Size consistency of a 2-RDM bound: the π electrons of azete with its N–C4 bond stretched to 1.70 Å, far from one N–O π bond of the singlet [N]ON with its N1–O–N3–H4 dihedral at 0°

A. Azete (C₃H₃N, SMILES C1=CN=C1, with its heavy atoms numbered from the left), with its N–C4 bond stretched from 1.27 to 1.70 Å. Bond lengths in Å: C2–N 1.28; C1–C4 1.33. We keep 4 electrons in 4 delocalized RHF/6-31G orbitals, named by their main parts, and freeze the other 24. Filled in the mean field: 1 = p(C1) + p(C2) + p(N) + p(C4), 2 = p(C1) − p(C2) − p(N) + p(C4). Empty: 3 = p(C1) + p(C2) − p(N) − p(C4), 4 = p(C1) − p(C2) + p(N) − p(C4).

B. The singlet H₂N₂O (SMILES [N]ON, with its heavy atoms numbered from the left), turned about its O–N3 bond so that the dihedral N1–O–N3–H4 is 0° (from 150°). Bond lengths in Å: N1–O 1.15. We keep 2 electrons in 2 localized RHF/def2-SVP orbitals, and freeze the other 22. Filled in the mean field: 5 = π(N1–O). Empty: 6 = π*(N1–O).

H = Σ h_pq E_pq + ½ Σ (pq|rs)(E_pq E_rs − δ_qr E_ps), where E_pq = a_p†a_q + b_p†b_q, and a and b annihilate up and down electrons. Our bounds are for this finite model, defined by these rounded integrals, with h_pq = h_qp, (pq|rs) = (qp|rs) = (rs|pq) and all others zero. All energies are in millihartree.
h11 = −1527, h22 = −1330, h33 = −1205, h44 = −1042, h55 = −1357, h66 = −767, h12 = 23, h13 = 10, h14 = −12, h23 = −21, h24 = 19, h34 = 31, h56 = 109
(11|11) = 382, (11|22) = 364, (11|33) = 374, (11|44) = 383, (22|22) = 371, (22|33) = 369, (22|44) = 376, (33|33) = 387, (33|44) = 391, (44|44) = 408, (55|55) = 671, (55|66) = 537, (66|66) = 650
(12|12) = 105, (13|13) = 89, (14|14) = 65, (23|23) = 65, (24|24) = 94, (34|34) = 126, (56|56) = 140
(11|12) = −29, (11|13) = 1, (11|14) = 4, (11|23) = 11, (11|24) = −4, (11|34) = −32, (22|12) = 7, (22|13) = −17, (22|14) = 17, (22|23) = 10, (22|24) = −14, (22|34) = 11, (33|12) = −2, (33|13) = −7, (33|14) = −5, (33|23) = −7, (33|24) = −11, (33|34) = −2, (44|12) = −11, (44|13) = 11, (44|14) = 6, (44|23) = 10, (44|24) = 10, (44|34) = −14, (55|56) = −109, (66|56) = 63
(12|13) = 10, (12|14) = −3, (12|23) = −23, (12|24) = 27, (12|34) = 109, (13|14) = −20, (13|23) = 3, (13|24) = 87, (13|34) = −8, (14|23) = 59, (14|24) = −9, (14|34) = 6, (23|24) = 9, (23|34) = −21, (24|34) = 12

A and B are so far apart that they don't interact, but we treat them as one system, so N = 6. Does the error of a lower bound add over the two, and how cheaply can we bound the energy E of the lowest singlet to within 0.07, using no density matrix that covers a whole molecule? The variational 2-RDM (two-electron reduced density matrix) lower bound, or bootstrap, is a semidefinite program. Its unknowns are the one- and two-body moments (expectation values), and it minimizes ⟨H⟩ under conditions that the true state meets. The moments that it finds, the minimizer, need not be those of any state. They can be taken real, and averaged over spin rotations, the changes of orbitals' signs that leave H unchanged and a common phase of A's orbitals. We start with the sum rules ⟨N⟩ = 6, ⟨E_pq N⟩ = 6⟨E_pq⟩ and ⟨S²⟩ = 0, and with ⟨O†O⟩ ≥ 0 for every O that removes two electrons (the P condition), adds two (Q) or moves one (G). At each step we try further conditions, going on to larger ones, up to a limit, if none gains much. We shortlist them by their results, and from that list keep the cheapest that meets the target, or else the cheapest that gains at least three quarters as much as the best.

For orbital 1, say, α1 = a1†a1, β1 = b1†b1, α1′ = 1 − α1, n1 = E11, m1 = 2 − n1, S1 is its spin, and z1, s1 and d1 project on zero, single and double occupation. A configuration lists the number of electrons in each orbital. The upper bound comes from a trial state, here the lowest singlet eigenvector, at −5850.004. Its main configurations, with their weights rounded down, are 220020 86.7%, 111120 4.4%, 202020 3.7%, 220002 1.4%, 022020 0.99%, 200220 0.96%. Numbers are computed in floating point unless they are called proved. Proved bounds are rounded outwards. Unproved energies and gains can be off by 1 in their last digit, as we round them so that they add up. Working uses the printed numbers, an expectation value given without working uses the unrounded moments, and a 0 may be a small number rounded.

The best way to share the electrons is A with 4 electrons and spin 0, at −3788.8695, and B with 2 electrons and spin 0, at −2061.1349. On each alone, P, Q and G leave gaps of 0.803 and 0.000, which add up to 0.803. H has no terms that link A and B, so equally good minimizers can differ in the moments that do, and a difference or violation there may cost no energy.

Step 1. P, Q and G give −5851.086, which leaves a gap of 1.082. We show a few of the moments, rounded, in units of 10⁻⁴. We mostly pick ones that differ a lot from the trial state's, or that a test below depends on.
moment | meaning | trial state | minimizer
m1 | holes in orbital 1 | 831 | 824
z1 | orbital 1 empty | 186 | 217
n4m5 | electrons in orbital 4 times holes in π(N1–O) of B | 29 | 310
n4n6 | electrons in orbital 4 times electrons in π*(N1–O) of B | 29 | 336
S1·S4 | spin correlation of orbital 1 and orbital 4 | 65 | 98
E41² | a pair from orbital 1 to orbital 4 | −1516 | −1816
E41E23 | electrons from orbital 1 to orbital 4 and from orbital 3 to orbital 2 | 371 | 314
Against the trial state, the minimizer changes the terms of H that move no electrons by +0.64. Among the others, it saves most on moving a pair from orbital 1 to orbital 4 (−1.95), then two electrons from orbitals 1 and 3 to orbitals 2 and 4 (−1.82), then a pair from orbital 2 to orbital 3 (−0.80).
With K = n3 + n4 + n6 electrons excited, ⟨K(K − 1)⟩/⟨K⟩ would be 1 for double excitations alone. It is 1.12 in the trial state and 1.54 in the minimizer, whose excitations come in larger bunches.

From the trial state to the minimizer, A's mean number of electrons goes 4.0000 → 3.9993, its variance 0.0000 → 0.0002 and its squared spin 0.0000 → 0.0010. A's energy changes by −1.1916, and B's by +0.1093.

To find the numbered tests, we scan thousands of simple inequalities at the minimizer, and pick a few that it breaks, favouring short ones with a large estimated gain.

(1) The spin of orbital 2 can couple to orbital 1 only while that holds one electron, and S1·S2 is −¾ in a singlet and ¼ in a triplet. So S1·S2 ≥ −¾ s1.
⟨¾ s1 + S1·S2⟩ = ¾(391) + (−318) = −24.75, which is impossible. The trial state gives 17.2.

(2) W = S1·S2 − S1·S4 vanishes unless orbital 1 has an unpaired electron. If only orbital 2 has one too, W ≥ −¾, and if only 4 has, W ≥ −¼. If both have, W is 0 in the quartet and ±½√3 in the doublets. So, rounding down, W ≥ −⅞ s1.
⟨⅞ s1 + S1·S2 − S1·S4⟩ = ⅞(391) + (−318) − 98 ≈ −74, which is impossible. The trial state gives 8.9.

Erdahl's T1 condition is ⟨O†O + OO†⟩ ≥ 0 for any sum O of products of three annihilators. The three-body terms cancel. T2 is like T1, but for products of a creator followed by two annihilators. T2′ extends T2 by letting each of its two squares add its own single annihilators, on any of the same orbitals, to O. Braces limit O to some orbitals. Three sets in braces give the orbitals for each of O's three factors. We can ask that a few orbitals have a positive reduced density matrix, with only the electron numbers and spins that the other orbitals can complete. Its higher moments are new unknowns, shared with any other condition on those orbitals.
A condition's cost is its number of Lagrange multipliers: one for an equation or inequality, and r(r + 1)/2 for each spin block with r rows, which makes 2034 for P, Q and G. Its least eigenvalue is that of its matrix at the current minimizer, in the moments' units, with a row for each distinct product of operators. Its gain is the rise in the bound when we add it and solve again. A density matrix has a row for each allowed state. Higher moments are chosen to make the least eigenvalue as large as possible, even where kept conditions share them.
We usually include T1 or T2 on one whole molecule, drawn at random. To search for good orbitals for another condition, we estimate the gains of many choices, solve with up to three of the most promising, and list the best. Other candidates may just take the orbitals of a numbered test. In all we solve with 12 conditions, and list 8.
condition | cost | least eigenvalue | gain
(2) alone | 1 | – | 0.324
density matrix of {1,2} | 15 | −4.3 | 0.051
T2′ on {1}†{1}{2} | 22 | −17 | 0.049
T1 on {1,3,4} | 37 | −36 | 0.319
T2 on {5,6} | 39 | 1.4 | 0.000
T2 on {3,4}†{4}{1,2} | 46 | −27 | 0.189
T2′ on {3,4} | 81 | −17 | 0.063
density matrix of {1,2,4} | 105 | −4.0 | 0.671
We keep the density matrix of {1,2,4}, and the gap falls to 0.411.

Step 2.
moment | meaning | trial state | minimizer
m1m5 | holes in orbital 1 times holes in π(N1–O) of B | 29 | 239
m1n6 | holes in orbital 1 times electrons in π*(N1–O) of B | 29 | 253
m2n6 | holes in orbital 2 times electrons in π*(N1–O) of B | 54 | 111
S4·S6 | spin correlation of orbital 4 and π*(N1–O) of B | 0 | 19
E42² | a pair from orbital 2 to orbital 4 | −1963 | −2038
⟨K(K − 1)⟩/⟨K⟩ is 1.29, against 1.12 in the trial state.

A's mean number of electrons goes 4.0000 → 3.9998, its variance 0.0000 → 0.0001 and its squared spin 0.0000 → 0.0002. A's energy changes by −0.439, and B's by +0.028.

(3) An odd number of electrons in orbital 4 leaves a net spin. With Y = n4 − 1 and T = S4 − 2 S5 − 2 S6, Y + 2Tz is odd, so its square is at least 1, and averaging over rotations gives 3Y² + 4T² ≥ 3.
⟨Y²⟩ = ⟨1 − n4 + 2 d4⟩ = 10000 − 819 + 2(185) = 9551
⟨T²⟩ = ⟨¾ s4 + 3 s5 + 3 s6 − 4 S4·S5 − 4 S4·S6 + 8 S5·S6⟩ = ¾(450) + 3(26) + 3(28) − 4(5) − 4(19) + 8(−19) = 251.5
⟨3Y² + 4T² − 3⟩ = 3(9551) + 4(251.5) − 30000 = −341, which is impossible. The trial state gives 0.

(4) This tests the spins and occupations of orbital 2, π(N1–O) of B and π*(N1–O) of B with the T1 operators u = a2a5b6 and v = a2b5a6, writing (u,v) for ⟨u†v + vu†⟩.
(u,u) = ⟨α2α5β6 + α2′α5′β6′⟩ = ⟨½ n6 + ¼ m2m5 − ¼ m2n6 − ¼ m5n6 + ⅓ S2·S5 − ⅓ S2·S6 − ⅓ S5·S6⟩ = ½(357) + ¼(76) − ¼(111) − ¼(685) + ⅓(−2) − ⅓(−3) − ⅓(−19) ≈ 5.2
(v,v) = ⟨α2β5α6 + α2′β5′α6′⟩ = ⟨½ n6 + ¼ m2m5 − ¼ m2n6 − ¼ m5n6 − ⅓ S2·S5 + ⅓ S2·S6 − ⅓ S5·S6⟩ = ½(357) + ¼(76) − ¼(111) − ¼(685) − ⅓(−2) + ⅓(−3) − ⅓(−19) = 4.5
(u,v) = ⟨−a5†b6†b5a6⟩ = ⟨⅔ S5·S6⟩ = ⅔(−19) ≈ −12.7
For O = u + v, (O,O) = 5.2 + 4.5 + 2(−12.7) = −15.7, which is impossible. The trial state gives 0.

Doublet or quartet limits O to that spin.
We solve with 12 conditions, and list 8.
condition | cost | least eigenvalue | gain
(2) alone | 1 | – | 0.000
T1 on {2,5,6} | 37 | −9.7 | 0.054
T1 on {2,3,4} | 37 | −23 | 0.102
T2 on {5,6} | 39 | 0.28 | 0.000
quartet T2 on {2,3,4} | 45 | −15 | 0.164
(3) for every choice of orbitals | 60 | – | 0.083
(4) for every choice of orbitals | 60 | – | 0.055
T2′ on {1,4}†{4}{2,3} | 146 | −12 | 0.057
The last addition has cut the gain of (2) from 0.324 to 0.000. We keep quartet T2 on {2,3,4}, and the gap falls to 0.247.

Step 3. The unit is now 10⁻⁶.
moment | meaning | trial state | minimizer
m5n6 | holes in π(N1–O) of B times electrons in π*(N1–O) of B | 68421 | 68445
n4m5 | electrons in orbital 4 times holes in π(N1–O) of B | 2920 | 30221
n4n6 | electrons in orbital 4 times electrons in π*(N1–O) of B | 2920 | 30204
S1·S6 | spin correlation of orbital 1 and π*(N1–O) of B | 0 | 361
E41E23 | electrons from orbital 1 to orbital 4 and from orbital 3 to orbital 2 | 37149 | 34058
⟨K(K − 1)⟩/⟨K⟩ is 1.48, against 1.12 in the trial state.

A's mean number of electrons goes 4.0000 → 4.0000, its variance 0.0000 → 0.0000 and its squared spin 0.0000 → 0.0000. A's energy changes by −0.251, and B's by +0.004.

(5) X = n6 − m5, the electrons in molecule B less 2, takes integer values, so X² ≥ X.
⟨X⟩ = ⟨n6 − m5⟩ = 35543 − 35514 = 29
⟨X²⟩ = ⟨m5 + n6 + 2 z5 + 2 d6 − 2 m5n6⟩ = 35514 + 35543 + 2(16459) + 2(16459) − 2(68445) = 3
⟨½X(X − 1)⟩ = ½(3) − ½(29) = −13, which is impossible. The trial state gives 0.

(6) An odd number of electrons in orbital 1 leaves a net spin. With Y = m1 − 1 and T = S1 − 2 S5 − 2 S6, Y + 2Tz is odd, so 3Y² + 4T² ≥ 3.
⟨Y²⟩ = ⟨1 − m1 + 2 z1⟩ = 1000000 − 83287 + 2(18650) = 954013
⟨T²⟩ = ⟨¾ s1 + 3 s5 + 3 s6 − 4 S1·S5 − 4 S1·S6 + 8 S5·S6⟩ = ¾(45986) + 3(2595) + 3(2624) − 4(111) − 4(361) + 8(−1937) = 32762.5
⟨3Y² + 4T² − 3⟩ = 3(954013) + 4(32762.5) − 3000000 = −6911, which is impossible. The trial state gives 0.

We solve with 15 conditions, and list 8.
condition | cost | least eigenvalue | gain
(6) alone | 1 | – | 0.018
(5) for every choice of orbitals | 15 | – | 0.001
T1 on {2,3,4} | 37 | −496 | 0.019
quartet T2 on {1,2,3} | 45 | −376 | 0.037
(6) for every choice of orbitals | 60 | – | 0.018
T2′ on {5,6} | 81 | −0.47 | 0.000
T2′ on {2,4}†{4}{1,3} | 146 | −143 | 0.022
T2 on {1,2,3,4} | 2380 | −1313 | 0.247
We keep T2 on {1,2,3,4}, and the gap falls to 0.000.

In place of our additions, the density matrices of {1,2,3,4} and {5,6} would treat each molecule exactly, cost 875 and leave 0.000. Since H conserves A's number of electrons, we could also fix it with further sum rules, and take the least of the bounds for all possible numbers. For those nearest the trial state's, P, Q and G alone then give −5306.316 for 3, −5851.015 for 4 and −5006.619 for 5.

Our three additions cost 2530, and meet the target. Leaving out each addition in turn would lose 0.001, 0.000 and 0.247. So the density matrix of {1,2,4}, the costliest that the target can spare, could now be dropped, which would save 105 and leave a gap of 0.001. For comparison, P, Q and G would leave 0.071 with all of T1 at a cost of 2695, or 0.000 with all of T2′ at a cost of 30201.

For the conditions that we kept, the Lagrange multipliers write H as a constant plus terms with nonnegative expectation values (a sum-of-squares certificate, too long to print). Rounding them and the trial state, checking in exact arithmetic and rounding the result outwards proves −5850.005 ≤ E ≤ −5850.004.